Delsarte–Yudin and Cohn–Woo three-point bounds for 45 particles on the sphere S⁷ with the Riesz repulsion 1/r²

N = 45 classical particles lie on the unit sphere in ℝ⁸, and r is the chord between two. The energy E sums 1/r² over all 990 pairs, and E₀ is its minimum.

Bounds are rounded outwards (lower ones down, upper ones up) after allowing for numerical error, which can move even a round value. The percentages that pairs and triples leave or close come from the printed bounds.

With t = x·y = 1 − r²/2, a pair has f(t) = 1/(2 − 2t). The zonal polynomials of S⁷ are P₁ = t, P₂ = (8t² − 1)/7, P₃ = (10t³ − 3t)/7, P₄ = (40t⁴ − 20t² + 1)/21, P₅ = (56t⁵ − 40t³ + 5t)/21, … By the addition theorem, each structure factor S_k = 1 + (2/45) Σ_pairs P_k(t) is a sum of squares. For h = Σ c_k P_k,
E = 1012.5 c₀ − 22.5 h(1) + Σ_pairs (f − h) + 22.5 Σ_(k≥1) c_k S_k,
so E₀ ≥ 1012.5 c₀ − 22.5 h(1) if h ≤ f and c₁, c₂, … ≥ 0.

Where should h touch f? The uniform moments are ⟨t^j⟩ = 0, 1/8, 0, 3/80, 0, … If S₁ to S_m vanished, a particle's 44 partners would have Σ t^j = 45⟨t^j⟩ − 1 = −1, 37/8, −1, 11/16, −1, … up to j = m. Rule m, the Gauss or Radau quadrature for these sums, puts w partners at each root t of a polynomial. As f's derivatives are nonnegative, its Hermite interpolant there is an h ≤ f. Each has c_k ≥ 0, and proves E₀ ≥ 22.5 Σ w f. The last column is the rule's own 1 + Σ w P_(m+1)(t), which no real configuration can make negative. All entries are calculated from the unrounded t and w.
m | polynomial | t (w) | f(t) | lower bound | S_(m+1)
1 | 44t + 1 | −0.023 (44) | 0.4889 | 483.9 | −5.3
2 | (t + 1)(344t − 29) | −1 (4.34), 0.084 (39.66) | 0.2500, 0.5460 | 511.6 | −4.7
3 | 288t² + 56t − 29 | −0.429 (17.06), 0.235 (26.94) | 0.3499, 0.6533 | 530.28 | −0.052
4 | (t + 1)(290t² + 54t − 29) | −1 (0.05), −0.423 (17.2), 0.237 (26.74) | 0.2500, 0.3514, 0.6549 | 530.41 | 2.0
At m = 5, 10t³ + 280t² + 53t − 28 has a root outside (−1, 1). Rule 4 has S₆ = 1.8, S₇ = 0.29, S₈ = 0.76, S₉ = 1.2, S₁₀ = 1.1, and nothing negative up to k = 18, so by duality those degrees add nothing.

For an explicit h of degree 4, round the nodes to −1, −0.4, −0.4, 0.2, 0.2 (doubled where h is tangent). Calculated unrounded and shown to 5 decimals, f's divided differences are
order 0: 0.25, 0.35714, 0.35714, 0.625, 0.625
order 1: 0.17857, 0.2551, 0.44643, 0.78125
order 2: 0.12755, 0.31888, 0.55804
order 3: 0.15944, 0.3986
order 4: 0.1993
h = 0.25 + 0.17857(t + 1) + 0.12755(t + 1)(t + 0.4) + 0.15944(t + 1)(t + 0.4)² + 0.1993(t + 1)(t + 0.4)²(t − 0.2)
= 0.49872 + 0.50383t + 0.53412t² + 0.47832t³ + 0.1993t⁴
= 0.57296 + 0.64732 P₁ + 0.55455 P₂ + 0.33482 P₃ + 0.10463 P₄.
Here f − h = (t + 1)(t + 0.4)²(t − 0.2)² f⁽⁵⁾(ξ)/120 ≥ 0, h(1) = 2.2143 and E₀ ≥ 530.3.

Could real particles follow rule 4? Call its shells A, B, C. The polynomials ℓ_a = Σ ℓ_ak P_k that are 1 on shell a and 0 on the others are 0.035 + 0.2609 P₁ + 1.2258 P₂, 0.2931 − 2.006 P₁ − 2.2991 P₂, 0.6719 + 1.7452 P₁ + 1.0733 P₂. Sums of their products would be uniform averages, so a pair in shell c, at t, would carry 45 Σ ℓ_ak ℓ_bk P_k(t)/n_k − ℓ_a(1)δ_bc − ℓ_b(1)δ_ac triangles with the other sides a and b, where n_k = 1, 8, 35 counts harmonics. The table uses the unrounded t and ℓ, and takes each triangle on one of its sides.
ab on c | Gram determinant | count
AA on A | −4 | −1.439
AB on A | −2.024 | 3.794
AC on A | −0.583 | −3.301
BB on A | −0.715 | −11.974
BC on A | −0.035 | 25.381
CC on A | −0.224 | 4.664
BB on B | 0.313 | 2.738
BC on B | 0.671 | 13.502
CC on B | 0.662 | 13.163
CC on C | 0.859 | 17.269
The count is negative for AA on A, AC on A and BB on A. The count is positive, although a negative determinant forbids the triangle, for AB on A, BC on A and CC on A.

For three distinct particles x, y, z let u = x·y, v = x·z, p = y·z − uv and q = (1 − u²)(1 − v²). The zonal polynomials of the azimuths about x become Q₀ = 1, Q₁ = p, Q₂ = (7p² − q)/6, Q₃ = (3p³ − pq)/2, Q₄ = (33p⁴ − 18p²q + q²)/16, Q₅ = (143p⁵ − 110p³q + 15pq²)/48, … Averaged over triples, M_k[i, j] = 43⟨u^i v^j Q_k⟩ + ⟨u^(i+j) (1 − u²)^k⟩ is positive semidefinite, by the same addition theorem, and the Gram determinant requires q ≥ p². A semidefinite program adds this up to total degree D, and interval arithmetic verifies its bound.
D | moments | nearest shells t (w) with w > 0.06, uncertified | lower bound | seconds
8 | 40 | −0.8 (0.1), −0.42 (17.1), 0.24 (26.7) | 530.44 | 0.5
10 | 66 | −0.75 (0.2), −0.42 (16.7), −0.17 (0.5), 0.24 (26.6) | 530.47 | 0.9
12 | 101 | −0.47 (9.2), −0.37 (8.1), 0.09 (0.9), 0.24 (25.8) | 530.49 | 3.6
14 | 146 | −0.52 (2.6), −0.41 (13.9), −0.23 (0.9), 0.22 (13), 0.25 (13.6) | 530.50 | 9.0
16 | 203 | …, −0.43 (13), −0.32 (2.9), 0.05 (0.2), 0.23 (23), 0.28 (3.5) | no gain | 7.9

The best of 1000 numerical descents has, numerically, 6 kinds of site (15 + 10 + 10 + 6 + 3 + 1), with t from −0.7 to 0.355. Its verified energy gives 530.50 ≤ E₀ ≤ 531.52. Random positions average 594.00, so the correlation energy (the amount that the upper bound saves) is 62.48. Pairs alone leave 1.8% of the correlation energy. Triples close 2.7% of that at D = 8, 5.4% at D = 10, 7.2% at D = 12, 8.1% at D = 14 and 8.1% at D = 16, leaving 1.6%.

At D = 10 the gain over pairs (uncertified) falls to 82% without M₀, 18% without M₁, 37% without M₂ and 35% without M₃. It stays above 95% without any one of q ≥ p², M₄ and M₅. At D = 16, S₁ to S₆ are 0, 0, 0, 0.0037, 2.0, 1.7 in the relaxed optimum (where 0 means under 10⁻⁴) and 3.7×10⁻⁸, 0.0012, 0.038, 0.12, 1.9, 1.5 in the trial. On the trial, the certificate's slack comes from M₃ (35%), M₂ (30%), penalized triangles (17%), M₁ (7%), M₀ (6%) and smaller terms (5%). No pair's slack can exceed the gap, so interval bounds on it show that a ground state has every r ≥ 0.38.